Weighted clusters for the spin-1/2 ring-exchange model on the triangle-decorated simple cubic lattice, J = (1, 1), K = 0.1

Spins 1/2 sit on the infinite simple cubic lattice with an extra site joined to both ends of every bond. Its 3D cell has four sites (A, B1 to B3), and A(1,0,0) is A shifted by (1,0,0) cells. Each cell's nine bonds form two symmetry classes:
class 1, J₁ = 1: A–A(1,0,0), A–A(0,1,0), A–A(0,0,1) (original bonds, making a connected net)
class 2, J₂ = 1: A–B1, A–B1(0,1,0), A–B2, A–B2(0,0,1), A–B3, A–B3(−1,0,0) (making a connected net)
H = Σ J Sᵢ·Sⱼ + K Σ R counts each bond once, with K = 0.1 and ħ = 1. Each cell has a term R on the rings A–A(0,0,1)–A(0,1,1)–A(0,1,0), A–A(0,0,1)–A(1,0,1)–A(1,0,0) and A–A(0,1,0)–A(1,1,0)–A(1,0,0). It is the cyclic permutation of the four spins plus its inverse. Bound the ground-state energy per site, e.

Bounds are rounded outwards (lower ones down, upper ones up). Unless stated otherwise, gaps and percentages come from the printed numbers.

Let c₁, c₂ be the means of ⟨S·S⟩ over each class and r that of ⟨R⟩ over the rings. Then e = 0.75 c₁ + 1.5 c₂ + 0.075 r. One bond has S·S = −3/4, 1/4 at total spin 0, 1, with levels −0.75, 0.25. R lies between −2 and 2. Term by term, e ≥ −(9/4) × 0.75 − (3/4) × 0.2 = −1.8375.

Any state bounds e from above. These repeat a unit along the given cell vectors, perhaps with commuting or disjoint gates on top, so that interval arithmetic can evaluate them on the infinite lattice.
optimized unit | repeated by | e ≤
16 unentangled spins | (1,1,1) (1,1,−1) (1,−1,1) | −0.2956
one 16-site cluster | (1,1,1) (1,1,−1) (1,−1,1) | −0.3550
one 16-site cluster joined by three 4-site gates | (1,0,1) (1,0,−1) (0,2,0) | −0.3799

For Anderson's cluster bound, spread one cell's total couplings, 3 for c₁, 6 for c₂ and 0.3 for r, over the matching terms in a cluster, to make an operator W. Averaged over its symmetry copies, ⟨W⟩ = 4e in the ground state, so e ≥ λ/4 for its lowest eigenvalue λ. The weights can be tuned, and other terms added with weights that cancel over equivalent places, since neither changes that average. These are five of 26 clusters tried with tuned weights, each the best trade-off of bound and simplicity in its size range, except IV, picked as a weaker contrast:
I, a class-1 square with four of its 36 neighbours: A, A(1,0,0), A(1,1,0), A(0,1,0), B1(0,1,0), B3(0,1,0), B2(0,1,0), B2(0,1,1)
II, a triangle with seven of its 20 neighbours: A, B1, A(0,−1,0), B3(−1,−1,0), A(−1,−1,0), A(−1,0,0), B3(−1,0,0), B3(0,−1,0), A(1,−1,0), A(1,0,0)
III, a class-2 bond with ten of its eleven neighbours and one further site: A, B1, A(0,−1,0), B3(−1,0,0), A(−1,0,0), B2, B2(0,0,1), A(0,0,1), A(0,0,−1), B3, A(1,0,0), B1(0,1,0), A(−1,−1,0)
IV, B1 with its two neighbours and ten further sites: B1, A, A(0,−1,0), B1(0,1,0), B1(0,−1,0), A(1,0,0), A(−1,0,0), A(0,0,1), A(0,0,−1), A(1,−1,0), A(−1,−1,0), A(0,−1,1), A(0,−1,−1)
V, a class-2 bond with its eleven neighbours and three further sites: A, B1, A(0,−1,0), B3(−1,0,0), A(−1,0,0), B2, B2(0,0,1), A(0,0,1), A(0,0,−1), B3, A(1,0,0), B1(0,1,0), A(0,1,0), A(−1,−1,0), B3(−1,−1,0), B1(−1,0,0)

The table has certified lower bounds on e, with the number of free weights in brackets. The gap is from a row's best bound to the best trial state's energy, relative to 0.3987, that state's depth below the infinite-temperature energy 0.01875.
cluster | sites | bonds by class | equal weights | tuned weights | added pair terms | added four-site terms | gap | seconds
I | 8 | 4+6 | −0.8024 | −0.6539 (3) | −0.6383 (7) | −0.6222 (19) | 61% | 0.4
II | 10 | 7+8 | −0.7491 | −0.5808 (14) | −0.5776 (34) | not run | 50% | 0.8
III | 13 | 7+11 | −0.7698 | −0.5279 (13) | −0.5098 (46) | not run | 33% | 7
IV | 13 | 13+4 | −0.9582 | −0.6203 (3) | −0.6191 (5) | −0.6154 (22) | 59% | 2
V | 16 | 8+16 | −0.6768 | −0.5136 (10) | −0.4917 (37) | not run | 28% | 39
On V, tuned weights close 55% of the gap from −0.6768 and added pair terms 7.4%. The 10 sites of II beat the 13 of IV by 0.0378.

Number the sites of V from 1 to 16. Each row's terms share its weight evenly.
for | terms | equal weight | mean in a ground state of that W | tuned weight
c₁ | 1–3, 1–5 | 0.75 | −0.242 | 0.434
c₁ | 1–8, 1–9 | 0.75 | 0.000 | 1.463
c₁ | 1–11, 1–13 | 0.75 | 0.000 | 1.463
c₁ | 3–14, 5–14 | 0.75 | −0.242 | −0.36
c₂ | 1–2, 1–4 | 0.75 | −0.213 | 0.672
c₂ | 1–6, 1–7 | 0.75 | 0.000 | 1.653
c₂ | 1–10, 1–12 | 0.75 | 0.000 | 1.655
c₂ | 2–3, 4–5 | 0.75 | −0.213 | 0.253
c₂ | 3–15, 5–16 | 0.75 | −0.213 | 0.163
c₂ | 6–9, 7–8 | 0.75 | −0.750 | 0.78
c₂ | 10–11, 12–13 | 0.75 | −0.750 | 0.78
c₂ | 14–15, 14–16 | 0.75 | −0.213 | 0.044
r | 14–5–1–3 | 0.3 | −1.935 | 0.3
Equal weights let c₂ be −0.750 on 6–9 but 0.000 on the equivalent 1–6. Tuning gives these two terms the weights 0.39 and 0.83, and both means become −0.202 in a mixture of the tuned W's lowest states. For total Sᶻ = 3, 4, 5, 6, 7, W's lowest levels are −2.0544, −2.0544, −2.0544, −2.0142, −1.8034, and no other sector goes below the least of them. With these rounded weights, interval Cholesky factorization proves W ≥ −2.0545, so e ≥ −0.5137. The table's −0.5136 comes from a separate certificate, with the weights tuned to seven decimals.

That optimum still tells apart operators that the lattice makes equivalent. Added terms equalize the sets (a), (b) and (c) in turn, each the best of up to four tried, using 21 of the 27 further free weights.
set | added terms | mean just before its turn | weight
(a) | S·S on 1–15, 1–16 | 0.056 | −0.322
(a) | S·S on 2–5, 3–4 | −0.030 | −0.154
(a) | S·S on 2–8, 2–9, 4–8, 4–9 | 0.099 | 0.182
(a) | S·S on 2–11, 4–13 | 0.099 | 0.148
(a) | S·S on 2–14, 4–14 | −0.019 | −0.151
(a) | S·S on 3–6, 3–7, 5–6, 5–7 | −0.013 | −0.13
(a) | S·S on 3–10, 5–12 | −0.013 | −0.044
(a) | S·S on 3–16, 5–15 | 0.038 | −0.065
(a) | S·S on 6–11, 6–13, 7–11, 7–13 | 0.119 | 0.199
(a) | S·S on 8–10, 8–12, 9–10, 9–12 | 0.119 | 0.217
(a) | S·S on 10–13, 11–12 | 0.119 | 0.12
(b) | S·S on 1–14 | −0.033 | −0.261
(b) | S·S on 3–5 | −0.135 | −0.105
(b) | S·S on 3–8, 3–9, 5–8, 5–9 | 0.006 | 0.059
(b) | S·S on 3–11, 5–13 | 0.002 | 0.022
(b) | S·S on 8–11, 8–13, 9–11, 9–13 | 0.169 | 0.227
(b) | S·S on 11–13 | 0.169 | 0.058
(c) | S·S on 2–4 | 0.075 | −0.17
(c) | S·S on 2–6, 2–7, 4–6, 4–7 | 0.124 | 0.114
(c) | S·S on 2–10, 4–12 | 0.137 | 0.131
(c) | S·S on 2–15, 4–16 | 0.039 | −0.273
(c) | S·S on 6–10, 6–12, 7–10, 7–12 | 0.116 | 0.171
(c) | S·S on 10–12 | 0.121 | 0.059
(c) | S·S on 15–16 | 0.073 | −0.032
The 13 earlier weights are now 0.643, 1.424, 1.395, −0.462, 1.209, 1.542, 1.528, 0.487, 0.054, 0.541, 0.477, 0.162, 0.3. With this rounding, W ≥ −1.9896, so e ≥ −0.4974, a gain of 0.0163. With unrounded weights, the three steps bring 35%, 45% and 20% of the gain. The table's −0.4917 comes from a separate certificate, with all 37 free weights tuned to seven decimals.

The best lower bound is the table's entry for V with added pair terms, whose certificate isn't printed. So −0.4917 ≤ e ≤ −0.3799, which is 0.0843 to 0.1961 below the unentangled state's −0.2956.
uncertified mean | optimum of cluster V | best trial state | difference × coefficient in e
c₁ | −0.1170 | −0.0287 | 0.0662
c₂ | −0.2144 | −0.2346 | −0.0303
r | −1.0976 | −0.0884 | 0.0757
The last column adds up to 0.1116, which differs from cluster V's gap of 0.1118 owing to rounding.

Retuning cluster III, without added terms, at other values of K gives these bounds, beside its uncertified means:
K | e ≥ | c₁ | c₂ | r
−0.5 | −1.1110 | −0.09 | −0.20 | 1.96
−0.3 | −0.8193 | −0.09 | −0.21 | 1.92
−0.1 | −0.5421 | −0.08 | −0.24 | 1.70
0.3 | −0.7687 | −0.17 | −0.17 | −1.70
0.5 | −1.0309 | −0.18 | −0.15 | −1.79
0.9 | −1.5865 | −0.16 | −0.12 | −1.90
Used as a trial state at another K, the original ground state has energy e + (0.75 r)(K − 0.1), which can't be below that row's bound. Since e ≤ −0.3799, K = −0.1 gives r ≤ (−0.5421 + 0.3799)/(−0.15) ≤ 1.082.